A waveguide of width 2 with three bulges

x | 0 | 3 | 7 | 9 | 11 | 15 | 19 | 25 | 27 | 29 | 30
ceiling | 2 | 2 | 3 | 1 | 2 | 1 | 4 | 2 | 3 | 1 | 3
floor | 0 | 1 | −1 | 0 | −2 | −1 | 0 | 1 | 2 | 0 | 1

Two hard walls run straight between these heights, and level beyond them. Bound the eigenvalues λₙ of −∇² below the continuum.

Bounds are rounded outwards (lower ones down, upper ones up), and all levels with the potential V are rounded down. Gaps and percentages come from the printed numbers, and those over 300% keep two significant digits.

The continuum's edge is π²/4 = 2.467401. A cross-section of width w costs at least V = π²/w², so the lowest level of −f″ + Vf is a lower bound. Trial states f(x) times the local transverse ground state instead see W = V + (π²(a² + ab + b²)/3 + (a − b)²/4)/w², where a and b are the floor's and ceiling's slopes. So every level of −f″ + Wf is an upper bound (Born–Huang).

x | w | a, b | Ww²
0 to 3 | 2 to 1 | 1/3, 0 | 28π²/27 + 1/36 = 10.26
3 to 7 | 1 to 4 | −1/2, 1/4 | 17π²/16 + 9/64 = 10.63
7 to 9 | 4 to 1 | 1/2, −1 | 5π²/4 + 9/16 = 12.90
9 to 11 | 1 to 4 | −1, 1/2 | 5π²/4 + 9/16 = 12.90
11 to 15 | 4 to 2 | 1/4, −1/4 | 49π²/48 + 1/16 = 10.14
15 to 19 | 2 to 4 | 1/4, 3/4 | 61π²/48 + 1/16 = 12.61
19 to 25 | 4 to 1 | 1/6, −1/3 | 37π²/36 + 1/16 = 10.21
25 to 27 | 1 | 1/2, 1/2 | 5π²/4 = 12.34
27 to 29 | 1 | −1, −1 | 2π² = 19.74
29 to 30 | 1 to 2 | 1, 2 | 10π²/3 + 1/4 = 33.15

At the energy edge − κ², the solution that decays on the left starts with f′/f = κ. By Sturm, a level lies lower exactly if f has a node or ends with f′/f < −κ. In unit steps, integrate with each step's least V at κ = 1.3, and with its largest W at κ = 1. The integration carries unrounded values.

to x | w there | least V | f′/f | largest W | f′/f
1 | 5/3 | 2.467 | 1.300 | 3.695 | 1.463
2 | 4/3 | 3.553 | 1.651 | 5.773 | 2.064
3 | 1 | 5.552 | 2.177 | 10.263 | 2.963
4 | 7/4 | 3.223 | 1.586 | 10.627 | 3.026
5 | 5/2 | 1.579 | 0.983 | 3.470 | 1.477
6 | 13/4 | 0.934 | 0.585 | 1.700 | 0.714
7 | 4 | 0.617 | 0.257 | 1.006 | 0.090
8 | 5/2 | 0.617 | 0.068 | 2.064 | 0.549
9 | 1 | 1.579 | 0.671 | 12.900 | 3.376
10 | 5/2 | 1.579 | 0.854 | 12.900 | 3.381
11 | 4 | 0.617 | 0.359 | 2.064 | 1.011
12 | 7/2 | 0.617 | 0.137 | 0.828 | 0.082
13 | 3 | 0.806 | 0.146 | 1.126 | −0.278
14 | 5/2 | 1.097 | 0.384 | 1.622 | −0.179
15 | 2 | 1.579 | 0.783 | 2.534 | 0.718
16 | 5/2 | 1.579 | 0.876 | 3.151 | 1.243
17 | 3 | 1.097 | 0.650 | 2.017 | 0.832
18 | 7/2 | 0.806 | 0.412 | 1.401 | 0.412
19 | 4 | 0.617 | 0.169 | 1.029 | −0.070
20 | 7/2 | 0.617 | −0.001 | 0.833 | −0.971
21 | 3 | 0.806 | 0.027 | 1.134 | node
22 | 5/2 | 1.097 | 0.309 | 1.633 | –
23 | 2 | 1.579 | 0.761 | 2.552 | –
24 | 3/2 | 2.467 | 1.250 | 4.536 | –
25 | 1 | 4.386 | 1.882 | 10.206 | –
26 | 1 | 9.870 | 3.012 | 12.337 | –
27 | 1 | 9.870 | 3.015 | 12.337 | –
28 | 1 | 9.870 | 3.015 | 19.739 | –
29 | 1 | 9.870 | 3.015 | 19.739 | –
30 | 2 | 2.467 | 1.379 | 33.149 | –

The first ends above −1.3 with no node, so no level is below 0.7774. The second has a node, so λ₁ ≤ 1.468. These and finer steps give these levels, where with V only the first is a bound:

step | levels with V | with W
1 | 0.8930, 0.9663, 1.092, 1.440, 1.700, 1.999, 2.190 | 1.290, 1.567, 2.031, 2.086
1/4 | 0.9690, 1.132, 1.269, 1.588, 1.980, 2.294 | 1.153, 1.327, 1.590, 1.879, 2.335
1/32 | 0.9951, 1.180, 1.338, 1.633, 2.060, 2.363 | 1.121, 1.273, 1.502, 1.826, 2.243

Cutting off a lead 1.5 widths down with a Robin wall of coefficient κ leaves a tail that costs at least its threshold minus κ². So λₙ is at least the smaller of that and the cut region's n-th level, which finite elements bound by Lehmann–Goerisch. The same functions, with tails that decay at the rate κ, give upper bounds. Binding is the edge minus the upper bound.

n | κ | lower | upper | binding/edge | gap/binding
1 | 1.173 | 1.08943 | 1.08944 | 55.8% | 0.00073%
2 | 1.104 | 1.24830 | 1.24831 | 49.4% | 0.00082%
3 | 1.002 | 1.46285 | 1.46286 | 40.7% | 0.0010%
4 | 0.8348 | 1.77026 | 1.77027 | 28.3% | 0.0014%
5 | 0.5404 | 2.17518 | 2.17520 | 11.8% | 0.0068%
6 | 0.1583 | 2.44230 | 2.44231 | 1.02% | 0.040%

Neumann cuts at x = 0 and 30 leave level 7 at or above 2.837, so exactly six levels lie below the edge. Of the binding energies of the first six, in steps of 1/32, V gives 107%, 106%, 112%, 120%, 139% and 420%, and W gives 98%, 98%, 96%, 92%, 77% and nothing.